Building the Kantorovich potential of three electrons on 11 sites of a square lattice

A finite lattice model has three electrons, at most one per site. The sites are A (0,0), B (0,1), C (1,1), D (2,1), E (1,2), F (2,2), G (3,2), H (1,3), J (2,3), K (3,3), L (1,4):

  A
  B C D
    E F G
    H J K
    L

The screened pair energy 100 exp(−r/2)/r is rounded to w = 61, 35, 18, 15, 9, 7, 7, 5, 3, 3 at squared distances r² = 1, 2, 4, 5, 8, 9, 10, 13, 17, 18. The mean occupations are ρ = A 0.35, B 0.4, C 0.2, D 0.3, E 0.15, F 0.3, G 0.2, H 0.3, J 0.35, K 0.1, L 0.35. A plan is a mixture of configurations (lists of occupied sites) with these means, and V is the least mean repulsion of any plan. No quantum state with these occupations has less.

The pair energies are
   B  C  D  E  F  G  H  J  K  L
A 61 35 15 15  9  5  7  5  3  3
B    61 18 35 15  7 15  9  5  7
C       61 61 35 15 18 15  9  7
D          35 61 35 15 18 15  7
E             61 18 61 35 15 18
F                61 35 61 35 15
G                   15 35 61  9
H                      61 18 61
J                         61 35
K                            15

Given any potential u on the sites, call a configuration's repulsion minus its sum of u its net energy. If c is the lowest of the 165 net energies, averaging gives V ≥ c + Σ u_i ρ_i. Start from the Hartree potential Σ_{j≠i} w_ij ρ_j, rounded: u = A 47, B 61, C 92, D 70, E 102, F 96, G 65, H 84, J 81, K 66, L 48. The lowest is CHK, with c = 45 − 92 − 84 − 66 = −197, so V ≥ −197 + 214.3 = 17.3.

If every lowest configuration has at most k electrons in a set S, but ρ(S) > k, raising u on S by δ gains δ(ρ(S) − k), until a fuller configuration ties. Each step scans many sets for an S with a large gain. It lists the configurations that are lowest, then one that ties with them soonest and its present net energy.
1. S = ABDFJL has ρ = 2.05 but gets none from CHK. CFL has 2 there, at 57 − 92 − 96 − 48 = −179, so δ = 18/2 = 9. Now u = (56, 70, 92, 79, 102, 105, 65, 84, 90, 66, 57), c = −197, V ≥ 35.75.
2. S = ADG has ρ = 0.85 but gets none from CFL, CHK. AFH has 1 there, at 51 − 56 − 105 − 84 = −194, so δ = 3. Now u = (59, 70, 92, 82, 102, 105, 68, 84, 90, 66, 57), c = −197, V ≥ 38.3.
3. S = ADGKL has ρ = 1.3 but gets 1 from AFH, BDJ, CFL, CHK. AEK has 2 there, at 33 − 59 − 102 − 66 = −194, so δ = 3. Now u = (62, 70, 92, 85, 102, 105, 71, 84, 90, 69, 60), c = −200, V ≥ 39.2.
4. S = DEHL has ρ = 1.1 but gets 1 from AEK, AFH, AFL, BDJ, CFL, CHK. ADH has 2 there, at 37 − 62 − 85 − 84 = −194, so δ = 6. Now u = (62, 70, 92, 91, 108, 105, 71, 90, 90, 69, 66), c = −206, V ≥ 39.8.
5. S = ABGHJKL has ρ = 2.05 but gets at most 2 from ADH, AEK, AFH, AFL, BDJ, CFL, CHK. AGH has 3 there, at 27 − 62 − 71 − 90 = −196, so δ = 10. Now u = (72, 80, 92, 91, 108, 105, 81, 100, 100, 79, 76), c = −226, V ≥ 40.3.
6. S = BEHL has ρ = 1.2 but gets 1 from ADH, AEK, AFH, AFL, AGH, BDJ, CHK. BFL has 2 there, at 37 − 80 − 105 − 76 = −224, so δ = 2. Now u = (72, 82, 92, 91, 110, 105, 81, 102, 100, 79, 78), c = −228, V ≥ 40.7.
7. S = CEGJL has ρ = 1.25 but gets at most 1 from ADH, AEK, AFH, AFL, AGH, BDJ, BFL, BGH, CHK. AEJ has 2 there, at 55 − 72 − 110 − 100 = −227, so δ = 1. Now u = (72, 82, 93, 91, 111, 105, 82, 102, 101, 79, 79), c = −229, V ≥ 40.95.
8. S = DEHL has ρ = 1.1 but gets 1 from AEJ, AEK, AFL, AGH, BDJ, BFL, BGH, CGH, CHK. ADH has 2 there, at 37 − 72 − 91 − 102 = −228, so δ = 1. Now u = (72, 82, 93, 92, 112, 105, 82, 103, 101, 79, 80), c = −230, V ≥ 41.05.
9. S = DEFGHJKL has ρ = 2.05 but gets 2 from ADH, AEJ, AEK, AFL, AGH, BDJ, BFL, BGH, CGH, CHK. EGL has 3 there, at 45 − 112 − 82 − 80 = −229, so δ = 1. Now u = (72, 82, 93, 93, 113, 106, 83, 104, 102, 80, 81), c = −232, V ≥ 41.1.

The lowest configurations can now be mixed into ρ, and such a plan attains the bound:
probability | configuration | repulsion | sum of u
0.25 | BDJ | 18 + 9 + 18 = 45 | 277
0.2 | AFL | 9 + 3 + 15 = 27 | 259
0.1 | AEJ | 15 + 5 + 35 = 55 | 287
0.1 | BFL | 15 + 7 + 15 = 37 | 269
0.1 | CGH | 15 + 18 + 15 = 48 | 280
0.1 | CHK | 18 + 9 + 18 = 45 | 277
0.05 | ADH | 15 + 7 + 15 = 37 | 269
0.05 | BGH | 7 + 15 + 15 = 37 | 269
0.05 | EGL | 18 + 18 + 9 = 45 | 277
Hence V = 0.25·45 + 0.2·27 + 0.1·55 + 0.1·37 + 0.1·48 + 0.1·45 + 0.05·37 + 0.05·37 + 0.05·45 = 41.1, which is 66.06 below the mean field, Σ_{i<j} w_ij ρ_i ρ_j ≈ 107.16. Relative to that 66.06, the gap was 36% initially, 4.2% after step 2, 1.2% after step 5, 0.23% after step 7 and 0.076% after step 8.